Bounds on the lowest ²B₂ and ⁴B₂ levels of HeH₄³⁺ (twisted bow tie, R = 2 bohr)

Three electrons move in the continuum around fixed nuclei: the equilateral triangles He–H(1)–H(2) and He–H(3)–H(4), of side R, point in opposite directions from He, in perpendicular planes, where R = 2. In atomic units Ĥ = h₁ + h₂ + h₃ + 1/r₁₂ + 1/r₁₃ + 1/r₂₃, with h = −∇²/2 − 2/r_He − 1/r_H(1) − 1/r_H(2) − 1/r_H(3) − 1/r_H(4). Energies omit the nuclear repulsion, 2·1/2 + 4·2/2 + 4·1/3.742 ≈ 6.069. The point group is D2d, with He at (0, 0, 0) and H(1) at (0.71, −0.71, 1.73) and the others placed by symmetry. In each of the sectors ²B₂ (transforming like z) and ⁴B₂, the levels are E₀ ≤ E₁ ≤ …, with each multiplet counted once. Enclose E₀.

Bounds are rounded outwards (lower ones and ρ down, upper ones up). Percentage gaps come from the printed numbers.

The simplest bound unites the centres. With the hydrogen-like g_A = −∇²/2 − 6/r_A, h = (1/3)g_He + (1/6)g_H(1) + (1/6)g_H(2) + (1/6)g_H(3) + (1/6)g_H(4), so dropping the repulsion and filling each g's shells gives at least −40.5 for doublets (1s² 2s) and −27 for quartets (1s 2s 2p). The states of h below −0.85 are counted by the eigenvalues above 1 of its Birman–Schwinger kernel. Expanding that in 1925 Sturmians, with a bound on the rest, shows that eigenvalue number 28 is at most 0.98, so there are only 27: 6×a₁ + 6×b₂ + 6×e + 2×b₁ + a₂. Gaussian orbitals |i⟩ approximate those, and 2×e + 2×a₁ + 2×b₂ + b₁ more allow for correlation. Bounds on their residuals prove h ≥ Σ eᵢ|i⟩⟨i| − 0.85(1 − P), where P projects on all 36. These are the main ones used below, with their radius about the centre of charge, their mean inverse distance from each kind of centre (which shows where they sit) and their e:

orbital | √⟨r²⟩ | ⟨1/r_He⟩ | ⟨1/r_H(1)⟩ | e
1a₁ | 0.874 | 1.99 | 0.51 | −4.011
1b₂ | 1.92 | 0.63 | 0.61 | −2.697
2a₁ | 2.15 | 0.76 | 0.59 | −2.419
1e | 1.95 | 0.64 | 0.52 | −2.275
2e | 2.3 | 0.52 | 0.50 | −1.793
3a₁ | 2.5 | 0.53 | 0.40 | −1.661
2b₂ | 2.9 | 0.52 | 0.42 | −1.493
3b₂ | 2.9 | 0.43 | 0.37 | −1.441
1b₁ | 2.7 | 0.43 | 0.36 | −1.425
4a₁ | 3.8 | 0.43 | 0.33 | −1.270
4b₂ | 3.4 | 0.35 | 0.35 | −1.151
1a₂ | 3.5 | 0.33 | 0.33 | −1.070

Without repulsion a configuration has its bare energy, the sum of its e. Bazley's projection restores part of the repulsion: by Cauchy–Schwarz, 1/r₁₂ is at least the operator that is (Q r₁₂ Q)⁻¹ on a set Q of orbital pairs and 0 elsewhere. One use of it is to split Ĥ into pairs, as half the sum of hᵢ + hⱼ + 2/rᵢⱼ. Each term is then above −5.713 (³B₂) as a triplet and −6.175 (¹A₁) as a singlet. That gives (3/4)(−5.713 − 6.175) ≥ −8.916 for doublets, which have on average 3/2 pairs of each kind, and (3/2)(−5.713) ≥ −8.570 for quartets, whose three pairs are all triplets. With the three projected repulsions kept together, a state with an electron outside P is only known to lie above the other two electrons' bound plus that electron's −0.85. That is a ceiling on the bounds, at −7.009 − 0.85 = −7.859 for doublets and −6.192 − 0.85 = −7.042 for quartets. With all pairs in Q, the sectors with the lowest bounds are:

sector | lowest configuration | bare | configurations | E₀ ≥
²B₂ | (1a₁)² 1b₂ | −4.011 − 4.011 − 2.697 = −10.719 | 2088 | −8.693
²A₁ | (1a₁)² 2a₁ | −4.011 − 4.011 − 2.419 = −10.441 | 2088 | −8.445
²E | (1a₁)² 1e | −4.011 − 4.011 − 2.275 = −10.297 | 3880 | −8.295
²B₁ | (1a₁)² 1b₁ | −4.011 − 4.011 − 1.425 = −9.447 | 1803 | ceiling
²A₂ | (1a₁)² 1a₂ | −4.011 − 4.011 − 1.070 = −9.092 | 1801 | ceiling
⁴B₂ | 1a₁ 1b₂ 2a₁ | −4.011 − 2.697 − 2.419 = −9.127 | 912 | −7.815
⁴E | 1a₁ 1b₂ 1e | −4.011 − 2.697 − 2.275 = −8.983 | 1800 | −7.581
⁴A₂ | 1a₁ (1e)² | −4.011 − 2.275 − 2.275 = −8.561 | 875 | −7.194
⁴A₁ | 1a₁ 1b₂ 2b₂ | −4.011 − 2.697 − 1.493 = −8.201 | 896 | ceiling
⁴B₁ | 1a₁ 1e 2e | −4.011 − 2.275 − 1.793 = −8.079 | 857 | ceiling

The next bare energies in ²B₂ are (1a₁)² 2b₂ at −9.515, (1a₁)² 3b₂ at −9.463 and (1a₁)² 4b₂ at −9.173. The next bare energies in ⁴B₂ are 1a₁ 1b₂ 3a₁ at −8.369, 1a₁ 1e 2e at −8.079 and 1a₁ 1b₂ 4a₁ at −7.978. With Q limited to pairs of the lowest orbitals (33 s in all), the ceiling and the first two levels' bounds are:

orbitals | ²B₂ ceiling | E₀ ≥ | E₁ ≥ | ⁴B₂ ceiling | E₀ ≥ | E₁ ≥
2 | −7.962 | −8.823 | −8.652 | −7.281 | −8.652 | −8.081
3 | −7.929 | −8.796 | −8.573 | −7.137 | −8.081 | −7.884
5 | −7.924 | −8.790 | −8.568 | −7.072 | −7.884 | −7.880
8 | −7.916 | −8.777 | −8.560 | −7.070 | −7.877 | −7.491
11 | −7.912 | −8.758 | −8.214 | −7.055 | −7.855 | −7.476
17 | −7.903 | −8.748 | −7.978 | −7.053 | −7.843 | −7.316
27 | −7.899 | −8.739 | ceiling | −7.050 | −7.837 | −7.120
31 | −7.870 | −8.708 | ceiling | −7.045 | −7.819 | −7.114
36 | −7.859 | −8.693 | ceiling | −7.042 | −7.815 | −7.107

For a normalized ψ of K symmetrized correlated Gaussians, λ = ⟨Ĥ⟩ is an upper bound and r = (Ĥ − λ)ψ is the residual. If λ < ρ ≤ E₁, then (Ĥ − E₀)(Ĥ − ρ) ≥ 0, which gives Temple's E₀ ≥ λ − ‖r‖²/(ρ − λ). Even with half its kinetic energy, h is certified to stay above −6.8. So with T the electrons' kinetic energy and any s > 0, Ĥ + c ≥ (T + s)/2 for c = 20.4 + s/2. Dividing the product by Ĥ + c discounts the residual's short wavelengths, and gives the weighted bound E₀ ≥ λ − μ(ρ + c)/(ρ − λ) for a certified μ ≥ 2⟨r|(T + s)⁻¹|r⟩. Both norms are rounded up far enough to cover the rounding of λ.

²B₂ has ρ = −7.859, s = 5 and c = 22.9:

K | λ | ‖r‖² | μ | Temple's bound | weighted bound | seconds
1 | −8.177 | 7.53 | 0.523 | −31.9 | −32.915 | 0.1
2 | −8.422 | 6.87 | 0.224 | −20.7 | −14.407 | 0.3
4 | −8.519 | 5.32 | 0.115 | −16.58 | −11.140 | 0.8
8 | −8.568 | 3.67 | 0.0543 | −13.75 | −9.720 | 1.6
16 | −8.593 | 2.77 | 0.0211 | −12.37 | −9.026 | 4.8
32 | −8.602 | 1.56 | 0.00716 | −10.71 | −8.747 | 16
64 | −8.6051 | 0.805 | 0.00199 | −9.69 | −8.6453 | 73

In the last row ρ − λ = 0.7461, so the weighted bound subtracts 0.00199·15.041/0.7461 ≤ 0.0402.

⁴B₂ has ρ = −7.107, s = 5 and c = 22.9:

K | λ | ‖r‖² | μ | Temple's bound | weighted bound | seconds
1 | −7.397 | 6.65 | 0.475 | −30.4 | −33.265 | 0.1
2 | −7.639 | 6.20 | 0.198 | −19.3 | −13.517 | 0.3
4 | −7.738 | 4.30 | 0.0674 | −14.56 | −9.425 | 0.7
8 | −7.771 | 2.76 | 0.0254 | −11.93 | −8.376 | 1.9
16 | −7.783 | 1.78 | 0.00884 | −10.42 | −7.990 | 5.9
32 | −7.7874 | 1.11 | 0.00258 | −9.42 | −7.8473 | 24
64 | −7.7886 | 0.552 | 0.000643 | −8.599 | −7.8035 | 74

In the last row ρ − λ = 0.6816, so the weighted bound subtracts 0.000643·15.793/0.6816 ≤ 0.0149.

Here are the lower bounds together. In brackets is each one's gap to the best upper bound, relative to the ionization energy (the ion's ground energy, from a separate trial function, less this level's upper bound: −6.932 + 8.605 = 1.673 for ²B₂) and the mean electron repulsion (1.263 for ⁴B₂).

method | ²B₂ | ⁴B₂
united centres | −40.5 (1906%) | −27 (1521%)
bare | −10.719 (126%) | −9.127 (106%)
pairs | −8.916 (19%) | −8.570 (62%)
Bazley, 36 orbitals | −8.693 (5.3%) | −7.815 (2.1%)
Temple | −9.69 (65%) | −8.599 (64%)
weighted | −8.6453 (2.4%) | −7.8035 (1.2%)
E₀ ∈ | [−8.6453, −8.6051] | [−7.8035, −7.7886]

⁴B₂ − ²B₂ is in [0.8016, 0.8567], and the first row whose bound on ⁴B₂ proves that order is "pairs". Adding at least 6.069 for the centres puts ²B₂ above −2.577, at least 0.770 above separated ground-state He + H + H⁺ + H⁺ + H⁺ (at most −(2 − 5/16)² − 1/2 ≤ −3.347, by a screened 1s² trial function). Adding at least 6.069 for the centres puts ⁴B₂ above −1.735, at least 1.265 above separated ground-state He⁺ + H + H + H⁺ + H⁺ (−2 − 1/2 − 1/2 = −3). The lowest doublet is ²B₂, as the same methods give ²A₁ ≥ −8.445, ²E ≥ −8.295 and at least −7.859 in every other sector. The lowest quartet is ⁴B₂, as the same methods give ⁴E ≥ −7.581, ⁴A₂ ≥ −7.194 and at least −7.042 in every other sector. The last trial functions have these means, which are not bounds (Σ runs over the electrons or their pairs, and equivalent centres are averaged):

state | kinetic energy | r₁₂ | Σ1/rᵢⱼ | Σ1/r_He | Σ1/r_H(1)
²B₂ | 3.595 | 2.15 | 1.833 | 3.771 | 1.623
⁴B₂ | 3.992 | 2.82 | 1.263 | 3.177 | 1.672